Sturmian bounds for Be₂HeH₂¹¹⁺ as a piece of the face-centred cubic lattice

Nuclei 1–5, of charges 2, 4, 4, 1, 1, are fixed at (0,0,0), (0,1,1), (1,0,1), (1,2,1) and (2,1,1), in units of 1/√2. An electron in ℝ³, at distances r₁, …, r₅ from them, has H = −½Δ − 2/r₁ − 4/r₂ − 4/r₃ − 1/r₄ − 1/r₅ in atomic units. We enclose its ground energy E.

Bounds are rounded outwards (lower ones down, upper ones up), and the ratios Mv/v up for E's lower bound and down for its upper one. Gaps and percentages of −E come from the printed bounds.

The point group Cs makes the sites within {2,3} and {4,5} equivalent. The table gives the distances Rᵢⱼ, the potential of the other charges Zⱼ, and ⟨H⟩ (rounded up) in each nucleus's own 1s orbital. Distances, overlaps and matrices are shown rounded, but used unrounded.
site | to 1 | to 2 | to 3 | to 4 | to 5 | Σ Zⱼ/Rᵢⱼ | 1s energy
1 | 0 | 1 | 1 | 1.73 | 1.73 | 9.15 | −10.7
2 | 1 | 0 | 1 | 1 | 1.41 | 7.71 | −15.6
4 | 1.73 | 1 | 1.41 | 0 | 1 | 8.98 | −7.62
Site 2 gives E ≤ −15.6, and merging all 12 units of charge gives E ≥ −72.

In the inner product of −½Δ + k²/2, k/rᵢ = Σₙ Pᵢₙ/n, where Pᵢₙ projects on the n² Sturmians of shell n about site i (hydrogen orbitals, all with exponent k). So H ≥ −k²/2 exactly when K = Σ ZᵢPᵢₙ/n is at most k (Birman–Schwinger). Past shell N, replacing 1/n by 1/(N+1) raises K and gives a lower bound on E, while replacing it by 0 gives an upper bound. As Σₙ Pᵢₙ = 1, either leaves a finite matrix.

For N = 1, K ≤ 6 + ½Σ ZᵢPᵢ₁, and that sum's nonzero eigenvalues are those of Mᵢⱼ = S(Rᵢⱼ)Zⱼ, with the overlap S(R) = (1+kR)e^(−kR). For a positive v, the top one lies between the least and greatest (Mv)ᵢ/vᵢ (Collatz–Wielandt). At k = 8.1, S(1) = 0.0028 and the rest are under 0.0005. With v = 1 the greatest ratio is 4.020. So K ≤ 6 + 4.020/2 ≤ 8.1, and E ≥ −32.805.
For the upper bound, K ≥ Σ ZᵢPᵢ₁. At k = 4.3, S(1) = 0.072, S(1.41) = 0.016 and S(1.73) = 0.0049. Here are M, with its columns summed over equivalent sites, and a v:
M | 1 | 2,3 | 4,5 | v | Mv/v
1 | 2 | 0.575 | 0.010 | 1 | 4.301
2 | 0.144 | 4.288 | 0.088 | 4 | 4.323
4 | 0.010 | 0.352 | 1.072 | 0 | –
So K reaches 4.301 ≥ 4.3, and E ≤ −9.245.

More shells, with k tuned, give these bounds in interval arithmetic. Only functions invariant under Cs are needed, as the ground state is positive.
N | functions | tail 12/(N+1) | lower | upper | gap/(−E) | time
1 | 3 | 6 | −32.1 | −9.3 | 138% | 30 ms
2 | 14 | 4 | −22.5 | −11.1 | 69% | 20 ms
3 | 38 | 3 | −18.8 | −13.7 | 31% | 30 ms
4 | 80 | 12/5 | −17.6 | −15.2 | 15% | 30 ms
6 | 238 | 12/7 | −16.92 | −16.17 | 4.5% | 0.1 s
8 | 528 | 4/3 | −16.76 | −16.40 | 2.2% | 0.3 s
12 | 1664 | 12/13 | −16.66 | −16.53 | 0.79% | 5.2 s
From N = 8 to 12 the gap falls like N^−2.5. The upper bound passes site 2's −15.6 by N = 6. An uncertified Ritz calculation in 296 Gaussians gives −16.61.

A cut only misprices the weight beyond it. Here, uncertified, are the N = 12 trial state's weights ⟨Pᵢₙ⟩ in percent, the Gaussians' ⟨1/rᵢ⟩ = −∂E/∂Zᵢ, and the same derivative of the N = 2 lower bound.
site | n=1 | 2 | 3 | 4 | 5 | 6 | n>6 | ⟨1/rᵢ⟩ | at N=2
1 | 1.7 | 8.9 | 26.4 | 31.6 | 11.6 | 5.3 | 14.5 | 1.10 | 2.18
2 | 41.8 | 15.3 | 13.8 | 13.2 | 6.2 | 2.8 | 6.9 | 2.43 | 4.35
4 | 0.2 | 2.6 | 13.3 | 28.6 | 24.3 | 9.6 | 21.4 | 0.870 | 2.17
So ⟨−½Δ⟩ ≈ −16.61 + 2×1.10 + 8×2.43 + 2×0.870 ≈ 6.8. Cutting only some sites from 8 shells to 2 drops the lower bound from −16.76 to −18.75 for {2,3} (12% of −E), −17.91 for {4,5} (7.0%) and −17.62 for {1} (5.2%).

Changing the charge of {1}, at N = 8:
charge | E
0.5 | [−15.14, −14.81]
1 | [−15.67, −15.33]
1.5 | [−16.21, −15.86]
2 | [−16.76, −16.40]
2.5 | [−17.32, −16.95]
3 | [−17.90, −17.53]
E is concave in it, with slope −⟨1/r₁⟩. So the chords from 2 to 0.5 and 3 prove 0.84 ≤ ⟨1/r₁⟩ ≤ 1.50.